A sum of squares for the cluster model in a field on an infinite decorated chain of three sites per cell

Each site has a spin ½ with Pauli matrices X, Y, Z, and a string is a product of these. H is the sum of h over all shifts of the site numbers by multiples of 3. Enclose the ground-state energy per cell, e₀, for
  (a) h = −X₁Z₂Z₃ − 2Z₂Z₄X₅Z₆Z₈ − 2Z₃Z₄Z₅X₆Z₉ − X₁ − 3X₂ − 3X₃
  (b) h = −X₁Z₂Z₃ − Z₂Z₄X₅Z₆Z₈ − Z₃Z₄Z₅X₆Z₉ − 3Y₁ − Y₂ − Y₃

Bounds are rounded outwards (lower ones down, upper ones up). Unless stated otherwise, percentages come from the rounded numbers as printed.

(a) Giving each term its own lowest eigenvalue, e₀ ≥ −12. The aim is to write the energy as a constant plus squares A†A, whose means cannot be negative. H is unchanged by shifts. Average the ground state over them, and write ≃ between operators that then have equal means. In A†A, two strings with real coefficients leave a cross term only if they commute, and a relative factor i reverses that. Take
  A₁ = 5 − 2Z₃Z₄Z₅X₆Z₉ − X₇Z₈Z₉ − 4X₉
    A₁² = 46 − 20Z₃Z₄Z₅X₆Z₉ − 10X₇Z₈Z₉ − 40X₉ + 4Z₃Z₄Z₅X₆X₇Z₈ ≃ 46 − 20Z₃Z₄Z₅X₆Z₉ − 10X₁Z₂Z₃ − 40X₃ + 4Z₃Z₄Z₅X₆X₇Z₈
  A₂ = 3X₂ − 4X₈ − 2iX₇Y₈Z₉
    A₂†A₂ = 29 − 24X₂X₈ − 16X₇Z₈Z₉ ≃ 29 − 24X₂X₈ − 16X₁Z₂Z₃
  A₃ = 6 − 4Z₂Z₄X₅Z₆Z₈ − 3X₂ − 2X₈ + Z₂Z₄Z₆Z₈
    A₃² = 66 − 48Z₂Z₄X₅Z₆Z₈ − 36X₂ − 24X₈ + 12Z₂Z₄Z₆Z₈ − 8X₅ + 12X₂X₈ ≃ 66 − 48Z₂Z₄X₅Z₆Z₈ − 68X₂ + 12Z₂Z₄Z₆Z₈ + 12X₂X₈
  A₄ = 6 − 2Z₃Z₄Z₅X₆Z₉ − 4X₄ − 2Z₂Z₄Z₆Z₈ − Z₃Z₄Z₅X₆X₇Z₈
    A₄² = 61 − 24Z₃Z₄Z₅X₆Z₉ − 48X₄ − 24Z₂Z₄Z₆Z₈ − 12Z₃Z₄Z₅X₆X₇Z₈ + 4X₇Z₈Z₉ ≃ 61 − 24Z₃Z₄Z₅X₆Z₉ − 48X₁ − 24Z₂Z₄Z₆Z₈ − 12Z₃Z₄Z₅X₆X₇Z₈ + 4X₁Z₂Z₃
Let W = 18A₁² + 5A₂†A₂ + 10A₃² + 5A₄², and compare it with the energy term by term:
operator | coefficient in W | in 240h
X₁Z₂Z₃ | 18·(−10) + 5·(−16) + 5·4 = −240 | −240
Z₂Z₄X₅Z₆Z₈ | 10·(−48) = −480 | −480
Z₃Z₄Z₅X₆Z₉ | 18·(−20) + 5·(−24) = −480 | −480
X₁ | 5·(−48) = −240 | −240
X₂ | 10·(−68) = −680 | −720
X₃ | 18·(−40) = −720 | −720
Z₃Z₄Z₅X₆X₇Z₈ | 18·4 + 5·(−12) = 12 | 0
X₂X₈ | 5·(−24) + 10·12 = 0 | 0
Z₂Z₄Z₆Z₈ | 10·12 + 5·(−24) = 0 | 0
1 | 18·46 + 5·29 + 10·66 + 5·61 = 1938 | 0
So 240h ≃ W − 1938 − 40X₂ − 12Z₃Z₄Z₅X₆X₇Z₈. As ⟨W⟩ ≥ 0 and no string's mean exceeds 1 in size, e₀ ≥ (−1938 − 40 − 12)/240 = −199/24 ≥ −8.2917.

For an upper bound, start from the state with X₁ = X₂ = X₃ = 1, repeated every three sites. With c = cos θ and s = sin θ, U = exp(iθG/2) has U†PU = cP + i·sPG if P anticommutes with G. Apply U, with all its repeats, in turn for
  G = Z₃Z₄Y₅X₆Z₉, c₁ = 40/41, s₁ = 9/41
  G = Z₂Y₄X₅Z₆Z₈, c₂ = 40/41, s₂ = 9/41
Only products of the fixed strings have nonzero means in the starting state, so ⟨X₁Z₂Z₃⟩ = 0, ⟨Z₂Z₄X₅Z₆Z₈⟩ = c₁s₂ = 360/1681, ⟨Z₃Z₄Z₅X₆Z₉⟩ = s₁c₂ = 360/1681, ⟨X₁⟩ = c₁c₂ = 1600/1681, ⟨X₂⟩ = c₁c₂² = 64000/68921, ⟨X₃⟩ = c₁²c₂ = 64000/68921. This gives ⟨h⟩ = −2·(360/1681) − 2·(360/1681) − 1600/1681 − 3·(64000/68921) − 3·(64000/68921) ≤ −7.3800.

Hence −8.2917 ≤ e₀ ≤ −7.3800, a gap of 12% of the trial energy's depth below the spectrum's mean (at 0). A ring of 12 sites gives −7.506 (uncertified). Of the unrounded lower bound's slack in that ring, in shares rounded to add up, the squares in turn hold 32%, 11%, 34%, 15%, and the leftover terms 8%.

(b) Term by term, e₀ ≥ −8. Average as before. Take
  A₁ = 10 − 2Z₂Z₄X₅Z₆Z₈ − 2Z₃Z₄Z₅X₆Z₉ − 2X₄Z₅Z₆ − 6Y₄ − Y₅ − Y₆
    A₁² = 150 − 40Z₂Z₄X₅Z₆Z₈ − 40Z₃Z₄Z₅X₆Z₉ − 40X₄Z₅Z₆ − 120Y₄ − 20Y₅ − 20Y₆ + 8Z₂Z₃Y₅Y₆Z₈Z₉ + 8Z₂Y₄Y₅Z₈ + 8Z₃Y₄Y₆Z₉ + 12Y₄Y₅ + 12Y₄Y₆ + 2Y₅Y₆ ≃ 150 − 40Z₂Z₄X₅Z₆Z₈ − 40Z₃Z₄Z₅X₆Z₉ − 40X₁Z₂Z₃ − 120Y₁ − 20Y₂ − 20Y₃ + 8Z₂Z₃Y₅Y₆Z₈Z₉ + 8Z₂Y₄Y₅Z₈ + 8Z₃Y₄Y₆Z₉ + 12Y₁Y₂ + 12Y₁Y₃ + 2Y₂Y₃
  A₂ = 8Z₃Z₄Z₅X₆Z₉ − 4X₄Z₅Z₆ + 7iX₃Z₄Z₅X₆Z₉
    A₂†A₂ = 129 − 64Z₃Y₄Y₆Z₉ − 112Y₃
  A₃ = 6Z₂Z₄X₅Z₆Z₈ − 2Z₃Z₄Z₅X₆Z₉ − 2X₄Z₅Z₆ + 5iZ₂Z₄X₅Z₆X₈
    A₃†A₃ = 69 − 24Z₂Z₃Y₅Y₆Z₈Z₉ − 24Z₂Y₄Y₅Z₈ − 60Y₈ + 8Z₃Y₄Y₆Z₉ ≃ 69 − 24Z₂Z₃Y₅Y₆Z₈Z₉ − 24Z₂Y₄Y₅Z₈ − 60Y₂ + 8Z₃Y₄Y₆Z₉
Let W = 6A₁² + A₂†A₂ + 2A₃†A₃:
operator | in W | in 240h
X₁Z₂Z₃ | 6·(−40) = −240 | −240
Z₂Z₄X₅Z₆Z₈ | 6·(−40) = −240 | −240
Z₃Z₄Z₅X₆Z₉ | 6·(−40) = −240 | −240
Y₁ | 6·(−120) = −720 | −720
Y₂ | 6·(−20) + 2·(−60) = −240 | −240
Y₃ | 6·(−20) − 112 = −232 | −240
Z₂Z₃Y₅Y₆Z₈Z₉ | 6·8 + 2·(−24) = 0 | 0
Z₂Y₄Y₅Z₈ | 6·8 + 2·(−24) = 0 | 0
Z₃Y₄Y₆Z₉ | 6·8 − 64 + 2·8 = 0 | 0
Y₁Y₂ | 6·12 = 72 | 0
Y₁Y₃ | 6·12 = 72 | 0
Y₂Y₃ | 6·2 = 12 | 0
1 | 6·150 + 129 + 2·69 = 1167 | 0
So 240h ≃ W − 1167 − 8Y₃ − 72Y₁Y₂ − 72Y₁Y₃ − 12Y₂Y₃. Thus e₀ ≥ (−1167 − 8 − 72 − 72 − 12)/240 = −1331/240 ≥ −5.5459.

For an upper bound, take the state (unnormalized, with Z = 1 on ↑), repeated every three sites:
  5|↑↑↑⟩ + (1 + 5i)|↑↑↓⟩ + (1 + 5i)|↑↓↑⟩ − 5|↑↓↓⟩ + (1 + 5i)|↓↑↑⟩ − 5|↓↑↓⟩ − 5|↓↓↑⟩ + (−1 − 5i)|↓↓↓⟩ on sites 1, 2 and 3, with ⟨Y₁⟩ = ⟨Y₂⟩ = ⟨Y₃⟩ = 50/51, ⟨Z₂⟩ = ⟨Z₃⟩ = 0, ⟨X₁Z₂Z₃⟩ = ⟨Z₁X₂Z₃⟩ = ⟨Z₁Z₂X₃⟩ = 10/51
A term's mean is the product of its parts' means in the blocks. This gives ⟨h⟩ = −10/51 − 3·(50/51) − 50/51 − 50/51 = −260/51 ≤ −5.0980.

Hence −5.5459 ≤ e₀ ≤ −5.0980, a gap of 8.8% of the trial energy's depth below the spectrum's mean (at 0). A ring of 12 sites gives −5.291. The squares hold 36%, 21%, 26%, and the leftover terms 17%.